Weighted cluster bounds for the Kondo–Hubbard model on the triangular tube at n = 1

Spin-½ electrons move on an infinite one-dimensional lattice with sites A, B and C in each cell. Each site i also has a localized spin ½, labelled i′. Each cell's bonds, with the far end's cell offset in brackets, are of two types:
  α (legs): A–A(1), B–B(1), C–C(1), with t = 1
  β (rungs): A–B, A–C, B–C, with t = 0.5
Each site has four bonds.

  H = −Σ_bonds t T_ij + Σ_sites [U d_i + J_K S_i·S_i′],

with T_ij = Σ_σ (c†_iσ c_jσ + h.c.), n_i = n_i↑ + n_i↓, d_i = n_i↑ n_i↓ and S_i the spin at i. Here U = 10 and J_K = 4. There is n = 1 electron per site, and e is the ground-state energy per site. How well do clusters of 2 to 5 sites, and stars, bound e from below?

Bounds are rounded outwards (lower ones down, upper ones up), and levels are rounded down unless marked “about”. Unless stated otherwise, gaps and percentages come from the printed numbers.

Single bonds. Sharing each site's terms equally among its bonds writes H as a sum of two-site operators h.
  α, 3 per cell: h = −T_12 + (S_1·S_1′ + S_2·S_2′) + 2.5(d_1 + d_2). With N = 0 to 4 electrons the lowest levels are 0, −0.25 − 0.5√7 ≥ −1.5729, −1.8289, 2.25 − 0.5√7 ≥ 0.9271 and 5.
  β, 3 per cell: h = −0.5 T_12 + (S_1·S_1′ + S_2·S_2′) + 2.5(d_1 + d_2). The levels are 0, −0.25 − 0.5√3 ≥ −1.1161, −1.5675, 2.25 − 0.5√3 ≥ 1.3839 and 5.
The minima add, so e ≥ [3 × (−1.8289) + 3 × (−1.5675)]/3 = −3.3964.

Stars. Give each site its own terms, with μ = 5, and half of each of its bonds. Its neighbours then enter through a single orbital 2, with hopping ½√(Σt²).
  Σt² = 2 × 1² + 2 × 0.5², so h = −√0.625 T_12 + 4 S_1·S_1′ + 10 d_1 − 5 n_1, with lowest levels 0, −4 − 0.25√266 ≥ −8.0774, −8.0820, −4 − 0.25√266 ≥ −8.0774 and 0 for N = 0 to 4.
So e ≥ [3 × (−8.0820) + 5 × 3]/3 = −3.0820.

Upper bounds come from trial states. Uncorrelated sites, filled at random so as to minimize just the on-site terms, have energy −3. A Fermi sea among frozen local spins (hardly any net spin) gives e ≤ −1.19454. Matrix-product states of bond dimension 16, 40 and 100 give e ≤ −3.06190, −3.07851 and −3.07951. A gap is the distance from a lower bound to −3.07951, relative to the energy −3 + 3.07951 = 0.07951 gained over the uncorrelated sites.

Anderson's clusters. Averaging a ground state over the lattice's symmetries keeps its energy and gives equivalent terms equal means. All sites are equivalent. So if a cluster operator h has the same total coefficient, for each type of term, as one cell of H − μ Σ n_i, then 3e − 3μ = ⟨h⟩, which is at least the lowest level λ of h over all sectors of particle number and Sᶻ. Each bound has its own best μ, and a cluster's means refer to a mixture of the lowest states of h with the right density. The table gives the lower bound on e when each total is shared equally, and when the shares are optimized. Sites are named by position, so B1 is site B of cell 1.
row | sites | shape | bonds | largest sector | equal weights | optimized | gap | seconds
(a) | A0 B0 A1 | path | 1α 1β | 56 | −3.27068 | −3.16968 | 113% | 0.2
(b) | A0 B0 A1 B1 | 4-ring | 2α 2β | 346 | −3.16679 | −3.16679 | 110% | 0.1
(c) | A0 B0 C0 A1 | triangle, one dangling site | 1α 3β | 346 | −3.35000 | −3.15212 | 91% | 0.9
(d) | A0 B0 C0 A1 B1 | triangle, 4-ring | 2α 4β | 2252 | −3.19553 | −3.15159 | 91% | 2
(e) | A0 A1 B1 C1 A2 | triangle, two dangling sites | 2α 3β | 2252 | −3.20266 | −3.08075 | 1.6% | 3
With equal weights (c), (d) and (e) each lose to some smaller cluster. Optimized, (c) with 4 sites beats every equal-weight row. At equal size, optimized (e) beats (d) despite having fewer bonds.

Number the sites as listed, from 1. Row (a) has bonds α 13, β 12. Its optimized weights, at μ = 5, round to
  h = −3 T_13 − 1.5 T_12 + 11.54 S_1·S_1′ + 0.46 S_3·S_3′ + 30.3 d_1 − 0.3 d_3 − 15.15 n_1 + 0.15 n_3.
With 0, 1, 2, … electrons the lowest levels are about 0.00, −24.27, −24.508, −24.509, −24.508, −24.27, 0.00. The proved minimum gives e ≥ [−24.50906 + 5 × 3]/3 ≥ −3.16969. A separate certificate, not shown, has less rounded coefficients, and its own minimum over all particle numbers gives −3.16968.

Row (c) has bonds α 14, β 12 13 23. Its optimized weights, at μ = 4.97, round to
  h = −3 T_14 − 1.5(T_12 + T_13)/2 + 11.68 S_1·S_1′ + 0.32 S_4·S_4′ + 29.99 d_1 + 0.01 d_4 − 14.94 n_1 + 0.01(n_2 + n_3)/2 + 0.02 n_4.
The levels are about 0.00, −24.12, −24.376, −24.371, −24.366, −24.361, −24.356, −24.05, 0.18. The proved minimum gives e ≥ [−24.37612 + 4.97 × 3]/3 ≥ −3.15538. A separate certificate with less rounded coefficients gives −3.15212.

Row (d) has bonds α 14 25, β 12 13 23 45. Its optimized weights, at μ = 4.97, round to
  h = −3(T_14 + T_25)/2 − 0.76 T_12 − 0.73(T_13 + T_23)/2 − 0.01 T_45 + 11.78(S_1·S_1′ + S_2·S_2′)/2 + 0.22(S_4·S_4′ + S_5·S_5′)/2 + 29.77(d_1 + d_2)/2 + 0.23(d_4 + d_5)/2 − 14.83(n_1 + n_2)/2 − 0.08(n_4 + n_5)/2.
The levels are about 0.00, −12.48, −24.09, −24.23, −24.365, −24.365, −24.365, −24.20, −24.02, −12.34, 0.18. The proved minimum gives e ≥ [−24.36476 + 4.97 × 3]/3 ≥ −3.15159.

Row (e) has bonds α 12 25, β 23 24 34. In its certificate, at μ = 4.988, h is the sum over rows of the coefficient times the average of the operators.
operators | equal share | mean at equal shares (uncertified) | optimized coefficient, rounded
T_ij on β bonds, total −1.5:
  T_23, T_24 | 2/3 | 0.11 | −1.5
  T_34 | 1/3 | 0.11 | 0
S_i·S_i′, total 12:
  S_1·S_1′, S_5·S_5′ | 2/5 | −0.72 | 0.264
  S_2·S_2′ | 1/5 | −0.69 | 11.717
  S_3·S_3′, S_4·S_4′ | 2/5 | −0.75 | 0.019
d_i, total 30:
  d_1, d_5 | 2/5 | 0.02 | −0.332
  d_2 | 1/5 | 0.03 | 30.36
  d_3, d_4 | 2/5 | 0.003 | −0.028
n_i, total −14.964:
  n_1, n_5 | 2/5 | 1.00 | 0.17
  n_2 | 1/5 | 1.00 | −15.148
  n_3, n_4 | 2/5 | 1.00 | 0.014
The terms that leave no choice add −3(T_12 + T_25)/2.
The levels are about 0.00, −24.168, −24.191, −24.206, −24.206, −24.206, −24.206, −24.206, −24.187, −24.159, 0.07. The proved minimum gives e ≥ [−24.20623 + 4.988 × 3]/3 ≥ −3.08075. Equal weights let ⟨S_2·S_2′⟩ exceed ⟨S_3·S_3′⟩ by 0.06, and the optimum brings both to about −0.74.

Reweighting (e) gains 0.12191, or 99% of its gap at equal weights. By the unrounded bounds of separate runs, reweighting only S_i·S_i′ gives 56% of that gain, only d_i gives 29%, only T_ij gives under 1% and only n_i gives under 1%. Reweighting all but S_i·S_i′ gives 92%, all but d_i gives 63%, all but T_ij gives 78% and all but n_i gives 77%.

Result: −3.08075 ≤ e ≤ −3.07951, a gap of 1.6%. The lower bound comes from row (e), as worked above.